Binary alloy on the honeycomb lattice, with V₁, V₂, V₃ and V₄

The infinite honeycomb lattice consists of the integer points (x, y) with x − y not divisible by 3, with metric R² = x² + xy + y². Each site has an occupation n = 0 or 1, and H = Σ V nᵢnⱼ, counting each pair once, with couplings labelled by symmetry class. A solute atom has n = 1, and a host atom n = 0.

class | R² | example | pairs per site
1 | 1 | (1,0) to (0,1) | 3/2
2 | 3 | (2,0) to (0,1) | 3
3 | 4 | (−1,0) to (1,0) | 3/2
4 | 7 | (−2,0) to (0,1) | 3

Bound the least energy per site E₀ at each concentration θ from 0 to 1/2, for (V₁, V₂, V₃, V₄) = (8, 5, −2, 4), (5, 2, 1, 1), (5, 2, −1, −1), (10, 2, 4, −3) and (20, 11, 8, 1).

With spatial averages θ = ⟨n⟩ and P = ⟨nᵢnⱼ⟩, the energy per site is E = (3/2)V₁P₁ + 3V₂P₂ + (3/2)V₃P₃ + 3V₄P₄. An inequality that holds in every state of a small cluster can be averaged over all the cluster's symmetry images. That makes it a linear constraint on these moments in any configuration, periodic or not. Below, a, b, c, … are the values on a cluster's sites, in order, and brackets give the classes of their pairs. Coexisting domains of two structures attain the chord between their points (θ, E). Kanamori's method proves a chord to be E₀ by writing E minus the chord as a sum of nonnegative terms.

For (8, 5, −2, 4), E = 12P₁ + 15P₂ − 3P₃ + 12P₄. A search of periodic cells suggests these structures, with moments (θ, P₁, P₂, P₃, P₄):
I: the pure host; (0, 0, 0, 0, 0); E = 0
II: solute atoms only at (0,1), (2,1), with periods (2,2), (−2,4) (8-site 2×2 cell); (1/4, 0, 0, 1/4, 0); E = −3/4
III: solute atoms only where x + y ≡ 0 mod 2 (4-site cell); (1/2, 1/6, 1/6, 1/2, 1/6); E = 5

On the pair a (−1,0), b (1,0) [in class 3], L₁ = ⟨b(1−a)⟩ = θ − P₃ ≥ 0.
Chord I–II is exact, as E + 3θ = 3L₁ + 12P₁ + 15P₂ + 12P₄ ≥ 0.
On the right triangle a (−1,0), b (1,0), c (0,2) [bc in class 2; ab in 3; ac in 4], the integer N = a−b+c has ⟨N⟩ = θ and ⟨N²⟩ = 3θ − 2P₂ − 2P₃ + 2P₄, so N(N−1) ≥ 0 gives L₂ = θ − P₂ − P₃ + P₄ ≥ 0.
On a (0,−1), b (1,0), c (2,0), d (−1,1) [bc in 1; ab, ad, bd in 2; ac, cd in 4], N = a+b+c+d has ⟨N⟩ = 4θ and ⟨N²⟩ = 4θ + 2P₁ + 6P₂ + 4P₄, so (N−1)(N−2) ≥ 0 gives L₃ = 1 − 4θ + P₁ + 3P₂ + 2P₄ ≥ 0.
On the parallelogram a (1,0), b (2,0), c (−1,1), d (0,1) [ab, ad, cd in 1; ac, bd in 2; bc in 4], N = a+b+c+d has ⟨N⟩ = 4θ and ⟨N²⟩ = 4θ + 6P₁ + 4P₂ + 2P₄, so (N−1)(N−2) ≥ 0 gives L₄ = 1 − 4θ + 3P₁ + 2P₂ + P₄ ≥ 0.
Chord II–III is exact, as E − (23θ − 13/2) = (5/4)L₁ + (7/4)L₂ + (15/4)L₃ + (11/4)L₄ ≥ 0.

The formation energies E − 36θ are −39/4 (II) and −13 (III). A linear program at fixed θ also bounds E₀, starting from the range that the one-site moment leaves each term alone (Fréchet's inequalities). The table gives its bound at the θ of II and III as larger clusters are admitted, and the worst gap there, relative to the 4 by which III beats a random arrangement with the same θ, which has E = 9.

θ | 1/4 | 1/2 | gap
each term alone (Fréchet) | −3/4 | −3/2 | 163%
plus L on ≤ 3 sites | −3/4 | −3/2 | 163%
plus L on ≤ 4 sites | −3/4 | 5 | 0

For (5, 2, 1, 1), E = (15/2)P₁ + 6P₂ + (3/2)P₃ + 3P₄. The candidates are:
I: θ = 0, E = 0
IV: solute atoms only at (0,1), with periods (3,0), (0,3) (6-site √3×√3 cell); (1/6, 0, 0, 0, 0); E = 0
II: θ = 1/4, E = 3/8
V: solute atoms only at (1,0), (0,2), with periods (3,0), (0,3) (6-site √3×√3 cell); (1/3, 0, 1/6, 0, 0); E = 1
VI: solute atoms only where x − y ≡ 1 mod 3 (2-site cell); (1/2, 0, 1/2, 0, 0); E = 3

Chord I–IV is exact, as E = (15/2)P₁ + 6P₂ + (3/2)P₃ + 3P₄ ≥ 0.
On a (1,−1), b (1,0), c (2,0), d (−1,1), e (0,1), f (0,2) [ab, bc, be, de, ef in 1; ac, ae, bd, bf, ce, df in 2; ad, cf in 3; af, cd in 4], N = a+b+c+d+e+f has ⟨N⟩ = 6θ and ⟨N²⟩ = 6θ + 10P₁ + 12P₂ + 4P₃ + 4P₄, so (N−1)(N−2) ≥ 0 gives L₅ = 1 − 6θ + 5P₁ + 6P₂ + 2P₃ + 2P₄ ≥ 0.
Chord IV–II is exact, as E − ((9/2)θ − 3/4) = (3/4)L₅ + (15/4)P₁ + (3/2)P₂ + (3/2)P₄ ≥ 0.
Chord II–V is exact, as E − ((15/2)θ − 3/2) = (3/4)L₄ + (3/4)L₅ + (3/2)P₁ + (3/4)P₄ ≥ 0.
On the rectangle a (−1,0), b (1,0), c (−2,2), d (0,2) [ac, bd in 2; ab, cd in 3; ad, bc in 4], N = a+b+c+d has ⟨N⟩ = 4θ and ⟨N²⟩ = 4θ + 4P₂ + 4P₃ + 4P₄, so (N−1)(N−2) ≥ 0 gives L₆ = 1 − 4θ + 2P₂ + 2P₃ + 2P₄ ≥ 0.
On a (1,0), b (2,0), c (0,1), d (0,2) [ab, ac, cd in 1; ad, bc in 2; bd in 3], N = a+b+c+d has ⟨N⟩ = 4θ and ⟨N²⟩ = 4θ + 6P₁ + 4P₂ + 2P₃, so (N−1)(N−2) ≥ 0 gives L₇ = 1 − 4θ + 3P₁ + 2P₂ + P₃ ≥ 0.
Chord V–VI is exact, as E − (12θ − 3) = 2L₄ + (1/2)L₆ + (1/2)L₇ ≥ 0.
The formation energies E − 18θ are −3 (IV), −33/8 (II), −5 (V) and −6 (VI). At θ = 1/2 the linear program's bound, with Fréchet's inequalities always kept, drops from 3 to 21/8 without L₄, 39/14 without L₆ and 39/14 without L₇. No other single L matters there.

For (5, 2, −1, −1), E = (15/2)P₁ + 6P₂ − (3/2)P₃ − 3P₄. The candidates are:
I: θ = 0, E = 0
VII: solute atoms only where 4x − y ≡ 1, 11 mod 12 (8-site cell); (1/4, 0, 0, 1/6, 1/12); E = −1/2
VIII: solute atoms only where x − y ≡ 1, 5 mod 9 (6-site cell); (1/3, 0, 1/9, 1/9, 2/9); E = −1/6
IX: solute atoms only where 4x − y ≡ 1, 2, 4, 11 mod 12 (8-site cell); (1/2, 1/6, 1/6, 1/3, 1/3); E = 3/4

On a (1,−1), b (1,0), c (2,0), d (−1,1), e (0,2) [ab, bc in 1; ac, bd, be, de in 2; ad, ce in 3; ae, cd in 4], N = a+b+c−d−e has ⟨N⟩ = θ and ⟨N²⟩ = 5θ + 4P₁ − 4P₃ − 4P₄, so N(N−1) ≥ 0 gives L₈ = θ + P₁ − P₃ − P₄ ≥ 0.
On a (1,0), b (0,1), c (3,1), d (0,2) [ab, bd in 1; ad in 2; ac, cd in 4; bc in a further class 5, with R² = 9], N = a+b−c+d has ⟨N⟩ = 2θ and ⟨N²⟩ = 4θ + 4P₁ + 2P₂ − 4P₄ − 2P₅, so N(N−1) ≥ 0 gives θ + 2P₁ + P₂ − 2P₄ − P₅ ≥ 0. On a (1,−1), b (−1,0), c (2,0), d (0,2) [ab, ac in 2; cd in 3; ad, bd in 4; bc in 5], N = a+b+c−d has ⟨N⟩ = 2θ and ⟨N²⟩ = 4θ + 4P₂ − 2P₃ − 4P₄ + 2P₅, so N(N−1) ≥ 0 gives θ + 2P₂ − P₃ − 2P₄ + P₅ ≥ 0. Adding these two cancels P₅ and leaves L₉ = 2θ + 2P₁ + 3P₂ − P₃ − 4P₄ ≥ 0.
Chord I–VII is exact, as E + 2θ = L₈ + (1/2)L₉ + (11/2)P₁ + (9/2)P₂ ≥ 0.
On the centred triangle a (1,−1), b (1,0), c (2,0), d (0,1) [ab, bc, bd in 1; ac, ad, cd in 2], N = a+b+c+d has ⟨N⟩ = 4θ and ⟨N²⟩ = 4θ + 6P₁ + 6P₂, so (N−1)(N−2) ≥ 0 gives L₁₀ = 1 − 4θ + 3P₁ + 3P₂ ≥ 0.
Chord VII–VIII is exact, as E − (4θ − 3/2) = L₈ + (1/2)L₉ + (3/2)L₁₀ + P₁ ≥ 0.
On (1,0), (3,1), (0,2) [ac in 2; ab, bc in 4], (a−b+c)(a−b+c−1) ≥ 0 gives L₁₁ = θ + P₂ − 2P₄ ≥ 0.
On the regular hexagon a (1,0), b (2,0), c (0,1), d (2,1), e (0,2), f (1,2) [ab, ac, bd, ce, df, ef in 1; ad, ae, bc, bf, cf, de in 2; af, be, cd in 3], N = a+b+c+d+e+f has ⟨N⟩ = 6θ and ⟨N²⟩ = 6θ + 12P₁ + 12P₂ + 6P₃, so (N−2)(N−3) ≥ 0 gives L₁₂ = 1 − 4θ + 2P₁ + 2P₂ + P₃ ≥ 0.
Chord VIII–IX is exact, as E − ((11/2)θ − 2) = 2L₈ + (3/2)L₁₀ + (1/2)L₁₁ + (1/2)L₁₂ ≥ 0.
The formation energies E − 9θ are −11/4 (VII), −19/6 (VIII) and −15/4 (IX). At θ = 1/2 the linear program's bound drops from 3/4 to 1/8 without L₈, 15/28 without L₁₀, 7/10 without L₁₁ and 7/10 without L₁₂. No other single L matters there.

For (10, 2, 4, −3), E = 15P₁ + 6P₂ + 6P₃ − 9P₄. The candidates are:
I: θ = 0, E = 0
X: solute atoms only where 4x − y ≡ 1, 8 mod 18 (12-site cell); (1/6, 0, 0, 0, 1/12); E = −3/4
VIII: θ = 1/3, E = −2/3
XI: solute atoms only at (0,−1), (2,0), (−1,1), (0,1), (1,2), (1,3), with periods (3,−3), (3,3) (12-site cell); (1/2, 1/9, 5/18, 2/9, 1/3); E = 5/3

Chord I–X is exact, as E + (9/2)θ = (9/2)L₁₁ + 15P₁ + (3/2)P₂ + 6P₃ ≥ 0.
On a (1,0), b (2,0), c (3,1), d (0,2) [ab in 1; ad, bc in 2; bd in 3; ac, cd in 4], N = a+b−c+d has ⟨N⟩ = 2θ and ⟨N²⟩ = 4θ + 2P₁ + 2P₃ − 4P₄, so N(N−1) ≥ 0 gives L₁₃ = θ + P₁ + P₃ − 2P₄ ≥ 0.
On the sites of L₁₂, N = a+b+c+d+e+f has ⟨N⟩ = 6θ and ⟨N²⟩ = 6θ + 12P₁ + 12P₂ + 6P₃, so (N−1)(N−2) ≥ 0 gives L₁₄ = 1 − 6θ + 6P₁ + 6P₂ + 3P₃ ≥ 0.
Chord X–VIII is exact, as E − ((1/2)θ − 5/6) = L₁₁ + (7/2)L₁₃ + (5/6)L₁₄ + (13/2)P₁ ≥ 0.
On (0,−1), (1,0), (2,0) [bc in 1; ab in 2; ac in 4], (b+c−a)(b+c−a−1) ≥ 0 gives L₁₅ = θ + P₁ − P₂ − P₄ ≥ 0.
On a (2,−2), b (0,−1), c (1,−1), d (3,−1), e (−1,0), f (1,0), g (2,0), k (−1,1), l (0,1), m (2,1), o (0,2), p (1,2), add these lines, whose means follow the arrows:
  5(a + d) + 3(e + p) + 2(k + o) − (b + m) − 6(f + l) → 6θ
  6(ek + fl + op) + 3(be + cf + fg + kl + lo + mp) → 36P₁
  3(bk + ce + gp + mo) − 3(ab + af + df + dm) − 6ko → −6P₂
  3(bl + ef + fp + lm) → 12P₃
  −3(al + bg + cm + co + dl + gk) − 6(ae + dp) − 9(eo + kp) → −48P₄
  am + bd + bo + km − 2(ak + do) → 0, in class 5
  3(ao + dk) − 6ep → 0, in a further class 6, with R² = 12
  3(ap + de) − 3(bp + em) → 0, in a further class 7, with R² = 13
Over 2¹² states the least sum is −8, so L₁₆ = 4 + 3θ + 18P₁ − 3P₂ + 6P₃ − 24P₄ ≥ 0.
Chord VIII–XI is exact, as E − (14θ − 16/3) = 4L₁₂ + L₁₅ + (1/3)L₁₆ ≥ 0.
The formation energies E − 18θ are −15/4 (X), −20/3 (VIII) and −22/3 (XI). At θ = 1/2 the linear program's bound drops from 5/3 to 37/36 without L₁₂, 3/2 without L₁₅ and 4/3 without L₁₆. No other single L matters there.

For (20, 11, 8, 1), E = 30P₁ + 33P₂ + 12P₃ + 3P₄. The candidates are:
I: θ = 0, E = 0
IV: θ = 1/6, E = 0
VII: θ = 1/4, E = 9/4
XII: solute atoms only where x + y ≡ 0 mod 3 (6-site √3×√3 cell); (1/3, 1/9, 0, 1/9, 1/9); E = 5
XIII: solute atoms only where 7x − y ≡ 1, 2, 4, 7, 11, 20 mod 21 (14-site cell); (3/7, 1/7, 2/21, 5/21, 4/21); E = 76/7
XIV: solute atoms only at (0,1), (0,2), (1,2), with periods (3,0), (0,3) (6-site √3×√3 cell); (1/2, 2/9, 1/6, 2/9, 2/9); E = 31/2

Chord I–IV is exact, as E = 30P₁ + 33P₂ + 12P₃ + 3P₄ ≥ 0.
Chord IV–VII is exact, as E − (27θ − 9/2) = (3/2)L₅ + 3L₁₄ + (9/2)P₁ + 6P₂ ≥ 0.
Chord VII–XII is exact, as E − (33θ − 6) = (3/2)L₅ + (3/2)L₁₀ + 3L₁₄ + (3/2)P₂ ≥ 0.
On (2,0), (0,1), (1,2) [all pairs in class 2], (a+b+c−1)(a+b+c−2) ≥ 0 gives L₁₇ = 1 − 3θ + 3P₂ ≥ 0.
On the sites of L₅, N = a+b+c+d+e+f has ⟨N⟩ = 6θ and ⟨N²⟩ = 6θ + 10P₁ + 12P₂ + 4P₃ + 4P₄, so (N−2)(N−3) ≥ 0 gives L₁₈ = 3 − 12θ + 5P₁ + 6P₂ + 2P₃ + 2P₄ ≥ 0.
Chord XII–XIII is exact, as E − ((123/2)θ − 31/2) = (3/2)L₁₀ + 9L₁₂ + (1/2)L₁₇ + (3/2)L₁₈ ≥ 0.
On a (0,−2), b (2,−2), c (0,−1), d (1,−1), e (−2,0), f (−1,0), g (1,0), k (2,0), l (−1,1), m (0,1), o (−2,2), p (0,2), add:
  −5(a + b + e + k + o + p) − 13(c + d + f + g + l + m) → −108θ
  5(cd + cf + dg + fl + gm + lm) + 3(ac + bd + ef + gk + lo + mp) → 48P₁
  4(cg + cl + df + dm + fm + gl) + 2(ad + af + bc + bg + ce + dk + el + fo + gp + km + lp + mo) → 48P₂
  2(cm + dl + fg) + ab + ae + bk + eo + kp + op → 12P₃
  ag + al + bf + bm + ck + co + de + dp + em + fp + go + kl → 12P₄
Over 2¹² states the least sum is −30, so L₁₉ = 5 − 18θ + 8P₁ + 8P₂ + 2P₃ + 2P₄ ≥ 0.
On a (0,−2), b (0,−1), c (1,−1), d (−2,0), e (−1,0), f (1,0), g (2,0), k (−1,1), l (0,1), m (2,1), o (3,1), p (0,2), r (1,2), s (1,3), add:
  −3(a + d + o + s) − 5(b + e + f + l + m + r) − 6(c + g + k + p) → −66θ
  3(be + mr) + 2(ab + bc + cf + de + ek + fg + fl + gm + kl + lp + mo + pr + rs) → 32P₁
  2(ae + bd + bk + ce + cl + fk + fp + gl + gr + mp + ms + or) + ac + bf + cg + dk + el + fm + go + kp + lr + ps → 34P₂
  2(ck + gp) + ad + os → 6P₃
  ak + cd + cp + gk + gs + op → 6P₄
Over 2¹⁴ states the least sum is −18, so L₂₀ = 9 − 33θ + 16P₁ + 17P₂ + 3P₃ + 3P₄ ≥ 0.
On a cluster of 16 sites, optimized weights (not listed), checked on all 2¹⁶ states, give L₂₁ = 23 − 86θ + 37P₁ + 45P₂ + 10P₃ + 10P₄ ≥ 0.
Chord XIII–XIV is not proved: E − (65θ − 1687/99) = 9L₁₂ + (64/99)L₁₇ + (25/33)L₁₉ + (1/11)L₂₀ + (4/33)L₂₁ ≥ 0 falls 4/99 short, at moments (91/198, 31/198, 25/198, 3/11, 23/99) for which no structure was found.
The formation energies E − 78θ are −13 (IV), −69/4 (VII), −21 (XII), −158/7 (XIII) and −47/2 (XIV). At θ = 1/2 the linear program's bound drops from 31/2 to 85/6 without L₁₂, 1077/70 without L₁₇ and 1511/98 without L₁₉. No other single L matters there.

The searches whose results were kept took 3 s.